Certified bond orders and charges of a C₁₀H₁₀ dication with one pentagon in the Hubbard model

The neutral parent is C₁₀H₁₀, with the SMILES [CH2]C([CH2])=CC=C1C=CC=C1. Its 10 carbons, numbered in that order, have one π orbital each, and the 10 bonds are 1–2–3, 4–5–…–10, 2–4 and 6–10. The Hamiltonian is H = −t Σ hᵢⱼ + U Σ nᵢ↑nᵢ↓, where hᵢⱼ = Σσ (c†ᵢσ cⱼσ + h.c.) hops along a bond. Here t = 1 and U = 1.5, so energies are in units of t.

Consider the lowest state of this finite lattice model with eight π electrons and total spin S = Sᶻ = 0, or the equal mixture if there are several. We bound its expectation values of 12 local operators X, such as h₇₈, n₇, n₁↑n₁↓ and S₇·S₈. A bond's order is ⟨hᵢⱼ⟩/2.

Bounds are rounded outwards (lower ones down, upper ones up, after a tiny safety margin that can shift even round values). Ratios and percentages come from the printed numbers.

The Hückel levels are −2.182, −1.814, −1.114, −0.618, −0.358, 0, 0.731, 1.618, 1.693 and 2.044, so eight free electrons close a shell below a gap of 0.260. Atom by atom, the frontier orbitals are (0, 0, 0, 0, 0, 0, 0.60, 0.37, −0.37, −0.60) at −0.618 and (0.28, 0.10, 0.28, −0.52, −0.28, 0.41, 0.22, −0.34, −0.34, 0.22) at −0.358. A Lanczos vector of spin 0 over 44,100 determinants shows that the lowest singlet has ⟨H⟩ ≤ −9.2258, against −8.9299 for the best determinant found, a correlation energy of 0.2959. So that singlet's ⟨X⟩ lies between the least and greatest values over all moments that obey its ceiling on ⟨H⟩, make ⟨A†B⟩ a positive semidefinite matrix, and have ⟨A†Z⟩ = 0 for Z = Σnᵢ − 8 and the total Sᶻ and S⁺. They are also invariant under spin rotations and the four permutations of the atoms that preserve H. A and B run over 1, cᵢσ, nᵢ, nᵢ↑nᵢ↓, cᵢ↑cᵢ↓ and the spins Sᵢ and the families below, together with adjoints, spin-rotated images and i ↔ j.

level | added | moments | ⟨H⟩ ≥ | room under the ceiling | room/correlation energy | seconds for all X
1 | nᵢ↓cᵢ↑ on the 10 atoms | 258 | −9.7646 | 0.5388 | 182% | 3.1
2 | Sᶻᵢcⱼ↑ + S⁻ᵢcⱼ↓ on the 10 bonds | 495 | −9.4654 | 0.2396 | 81% | 10
3 | Sᶻᵢcₖ↑ + S⁻ᵢcₖ↓ on the 12 pairs i, k two bonds apart; c†c and cc on all 45 pairs (the D, Q and G conditions) | 1824 | −9.2723 | 0.0465 | 16% | 240
4 | stationarity conditions, ⟨[H, A†B]⟩ = 0, true of any eigenstate, for A and B of the form cᵢ↑ or nᵢ↓cᵢ↑ | 1846 | −9.2686 | 0.0428 | 14% | 250

Each end of each interval on ⟨X⟩ has its own verified certificate.

X | free electrons | level 1 | level 2 | level 3 | level 4 | symmetry-averaged trial state
h₁₂ | 1.178 | [0.68, 1.42] | [0.88, 1.39] | [1.070, 1.304] | [1.139, 1.240] | 1.211
h₂₄ | 1.021 | [−0.08, 1.60] | [0.26, 1.40] | [0.621, 1.127] | [0.800, 0.964] | 0.878
h₄₅ | 1.049 | [0.28, 1.91] | [0.63, 1.75] | [0.946, 1.443] | [1.100, 1.328] | 1.206
h₇₈ | 1.644 | [0.39, 1.82] | [0.65, 1.76] | [1.103, 1.678] | [1.158, 1.620] | 1.561
h₈₉ | 0.786 | [−0.14, 1.84] | [0.13, 1.66] | [0.385, 1.164] | [0.557, 1.079] | 0.651
h₇₈ − h₈₉ | 0.858 | [−1.37, 1.76] | [−0.95, 1.50] | [−0.029, 1.235] | [0.088, 1.043] | 0.910
n₁ | 0.372 | [0.18, 1.14] | [0.29, 0.98] | [0.387, 0.698] | [0.460, 0.671] | 0.478
n₇ | 1.091 | [0.37, 1.27] | [0.56, 1.19] | [0.815, 1.108] | [0.846, 1.045] | 1.020
n₁↑n₁↓ | 0.035 | [−0.01, 0.22] | [−0.001, 0.127] | [0.0078, 0.0614] | [0.0231, 0.0464] | 0.0271
n₇↑n₇↓ | 0.298 | [−0.01, 0.36] | [0.01, 0.30] | [0.083, 0.249] | [0.101, 0.211] | 0.196
S₆·S₇ | −0.059 | [−0.66, 0.66] | [−0.37, 0.09] | [−0.171, −0.024] | [−0.154, −0.035] | −0.066
S₇·S₈ | −0.253 | [−0.65, 0.65] | [−0.50, 0.03] | [−0.419, −0.198] | [−0.380, −0.207] | −0.362

Level 2 proves that atom 1 has a positive π charge. Level 4 proves that bond 7–8 has a higher order than 8–9. No level proves that the interaction lowers ⟨S₇·S₈⟩ or that atom 7 has a negative π charge, as in the trial state. Subtracting level 4's intervals of h₇₈ and h₈₉ would give [0.079, 1.063], 1.03 times as wide as bounding the difference itself. Stationarity narrows the intervals by 19% for S₆·S₇ up to 68% for h₂₄.

A worse trial state raises the ceiling. At level 3 the interval for h₈₉ then grows like this:

ceiling raised by | room | interval | width/√room
0 | 0.0465 | [0.385, 1.164] | 3.6
0.05 | 0.0965 | [0.228, 1.333] | 3.6
0.1 | 0.1465 | [0.111, 1.448] | 3.5
0.7 | 0.7465 | [−0.628, 1.969] | 3.0

From the first row to the third, the width goes as the room to the power 0.47, near the ½ expected if the least energy at fixed ⟨X⟩ is quadratic in ⟨X⟩.